Beyond T2 with three-electron density matrices: NPO with N–P–O at 105°, (6e, 5o)

The model geometry is linear, with these bond lengths in Å: P–N 1.49; P–O 1.48. From there the angle N–P–O is set to 105°. H is the Coulomb Hamiltonian of 6 electrons in the 5 natural orbitals of a ¹A′ CASSCF/cc-pVDZ solution, with 12 inner orbitals (10 a′, 2 a″) kept full. This finite model is defined by its integrals in double precision, and its lower bounds say nothing about the continuum.

Orbitals (Cs labels; main atomic weights):
1 (a′): on N; N 2s 73%, N 2p 16%
2 (a″): π(P–N); N 2p 69%, P 3p 23%
3 (a′): mixed; P 3p 39%, N 2p 26%, P 3s 21%
4 (a′): in-plane π*(P–N); N 2p 68%, P 3p 16%
5 (a″): π*(P–N, P–O); P 3p 56%, N 2p 30%

The determinant Φ with occupations |22200⟩ lies at −469.8489 hartree. E is H's lowest singlet eigenvalue, in millihartree (mEh) from there, and −E will be called the correlation energy. How much of the gap that the two-electron conditions leave do the four three-electron conditions close, and which of them matter?

Energy bounds are rounded outwards (lower ones down, upper ones up). The gaps and percentages that follow come from the printed numbers, and are rounded up where marked ≤.

⟨H⟩ is linear in the one- and two-electron density matrices (the moments), so its minimum under conditions that every state obeys is a lower bound, here certified in interval arithmetic. The minimizing moments are called the optimum. With annihilators a, occupations n = a†a and their total N, ⟨B†B⟩ ≥ 0 for any linear combination B of monomials aa (D), a†a† (Q) or a†a (G). For aaa (T1) or a†aa (T2), the three-electron terms cancel in ⟨B†B + BB†⟩ ≥ 0. The moments are spin-invariant, and obey the sum rules ⟨X(N − 6)⟩ = ⟨XS_z⟩ = 0 for X = 1 or a†a.

Full CI (28 ¹A′ functions) gives a state Ψ with the leading weights |22200⟩ 0.882, |22020⟩ 0.046, |21111⟩ 0.037, |20202⟩ 0.016, |20022⟩ 0.0045, |02220⟩ 0.0037. Ψ proves E ≤ −94.1078 and is numerically exact, so a lower bound's gap to that is its own slack. With two-electron moments alone:
conditions | E ≥ | gap | gap over −E | seconds
DQG | −100.67 | 6.5622 | 7.0% | 0.1
DQG+T1 | −96.77 | 2.6622 | 2.8% | 0.2
DQG+T1+T2 | −94.673 | 0.5652 | 0.60% | 0.5

T1 and T2 each ask only that a sum of two squares be positive. With three-electron moments as further unknowns, each square can be held positive alone: ⟨B†B⟩ ≥ 0 for B of type aaa (D3) and a†a†a† (Q3), which add up to T1, and a†aa (E3) and a†a†a (F3), which add up to T2. The sum rules, now also with X = a†a†aa, tie the 20 electron triples to the 15 pairs. The unknowns grow from 106 to 557, and the new conditions are matrices of these sizes, by spatial symmetry.
operators | a′ | a″
D3, Q3, spin 1/2 | 20 | 20
D3, Q3, spin 3/2 | 4 | 6
E3, F3, spin 1/2 | 63 | 62
E3, F3, spin 3/2 | 24 | 26

Each line below adds some of them to DQG+T1+T2. An eigenvalue is the least value of a condition's mean square over B with coefficients of norm 1, and the last column has those below −10⁻⁵ of the conditions left out, at the optimum found. That optimum is uncertified. Its three-electron moments do not enter ⟨H⟩ and need not be unique, so one violated inequality can sometimes be mended at no cost, even where the whole condition cannot.
added | E ≥ | gap over −E | share of the DQG+T1+T2 gap closed | seconds | eigenvalues
D3 and Q3 | −94.617 | 0.54% | 9.9% | 0.9 | E3 −0.0040, F3 −0.0041
E3 | −94.1197 | 0.013% | 98% | 1.2 | Q3 −0.00016, F3 −0.00032
F3 | −94.1079 | ≤ 0.00011% | 99.98% | 1 | –
E3 and F3 | −94.1079 | ≤ 0.00011% | 99.98% | 1.2 | –
all four | −94.1079 | ≤ 0.00011% | 99.98% | 1.2 | –

With D3 and Q3, the optimum violates F3, for example on orbitals 1 [on N], 4 [in-plane π*(P–N)] and 5 [π*(P–N, P–O)]. Take B₁ = a†₄↑a†₅↑a₁↓, B₂ = a†₁↑a†₅↑a₄↓ and B₃ = a†₁↑a†₄↑a₅↓.
rounded mean of | Ψ | optimum
B₁†B₁ = n₁↓(1−n₄↑)(1−n₅↑) = n₁↓ − n₁↓n₄↑ − n₁↓n₅↑ + n₁↓n₄↑n₅↑ | 0.88529 | 0.88339
B₂†B₂ = (1−n₁↑)n₄↓(1−n₅↑) | 0.00380 | 0.00380
B₃†B₃ = (1−n₁↑)(1−n₄↑)n₅↓ | 0.00045 | 0.00043
B₁†B₂ = −(1−n₅↑)a†₁↑a†₁↓a₄↓a₄↑ | 0.05709 | 0.05756
B₁†B₃ = (1−n₄↑)a†₁↑a†₁↓a₅↓a₅↑ | −0.01791 | −0.01873
B₂†B₃ = −(1−n₁↑)a†₄↑a†₄↓a₅↓a₅↑ | −0.00119 | −0.00111
For B = B₁ − 11B₂ + 12B₃, the last column gives ⟨B†B⟩ = 0.88339 + 121×0.00380 + 144×0.00043 − 22×0.05756 − 24×0.01873 + 264×0.00111 = −0.01769, against 0.03823 in Ψ. T2 lets this pass, because the optimum's ⟨BB†⟩ is about 15, which makes up for it. Imposing this 3×3 block alone gains next to nothing.

With E3, the optimum violates F3, for example on orbitals 1 [on N], 2 [π(P–N)], 3 [mixed], 4 [in-plane π*(P–N)] and 5 [π*(P–N, P–O)]. Take B₁ = a†₂↑a†₅↑a₁↓, B₂ = a†₃↑a†₄↑a₁↓ and B₃ = a†₁↑a†₄↑a₃↓.
rounded mean of | Ψ | optimum
B₁†B₁ = n₁↓(1−n₂↑)(1−n₅↑) = n₁↓ − n₁↓n₂↑ − n₁↓n₅↑ + n₁↓n₂↑n₅↑ | 0.005570 | 0.005569
B₂†B₂ = n₁↓(1−n₃↑)(1−n₄↑) | 0.005220 | 0.005215
B₃†B₃ = (1−n₁↑)n₃↓(1−n₄↑) | 0.000362 | 0.000360
B₁†B₂ = n₁↓a†₃↑a†₄↑a₅↑a₂↑ | 0.005305 | 0.005301
B₁†B₃ = a†₁↓a₅↑a₂↑a†₁↑a†₄↑a₃↓ = a†₁↑a†₁↓a†₄↑a₅↑a₃↓a₂↑ | −0.001072 | −0.001142
B₂†B₃ = −(1−n₄↑)a†₁↑a†₁↓a₃↓a₃↑ | −0.000861 | −0.000821
For B = 4B₁ − 3B₂ + 4B₃, the last column gives ⟨B†B⟩ = 16×0.005569 + 9×0.005215 + 16×0.000360 − 24×0.005301 − 32×0.001142 + 24×0.000821 = −0.002265, against 0.000932 in Ψ. T2 lets this pass, because the optimum's ⟨BB†⟩ is about 1.3, which makes up for it. Imposing this 3×3 block alone gives E ≥ −94.1183, closing 12% of the gap of that rung.

The optima can be compared with Ψ. In this selection, n with no arrow counts both spins, and S is an orbital's spin.
rounded mean of | Ψ | all four | DQG+T1+T2 | DQG
n₁ | 1.991 | 1.991 | 1.991 | 1.989
n₂ | 1.910 | 1.910 | 1.907 | 1.896
n₃ | 1.849 | 1.849 | 1.849 | 1.835
n₄ | 0.159 | 0.159 | 0.160 | 0.174
n₅ | 0.090 | 0.090 | 0.093 | 0.106
a†₄↑a†₄↓a₃↓a₃↑ | −0.209 | −0.209 | −0.208 | −0.232
a†₅↑a†₅↓a₂↓a₂↑ | −0.135 | −0.135 | −0.138 | −0.160
a†₄↑a†₄↓a₁↓a₁↑ | −0.058 | −0.058 | −0.059 | −0.064
S₂·S₅ | −0.021 | −0.021 | −0.021 | −0.022
S₃·S₄ | −0.019 | −0.019 | −0.020 | −0.014

So −94.1079 ≤ E ≤ −94.1078. The three-electron conditions close the gap to 0.0001 mEh, for 2.4 times the run time.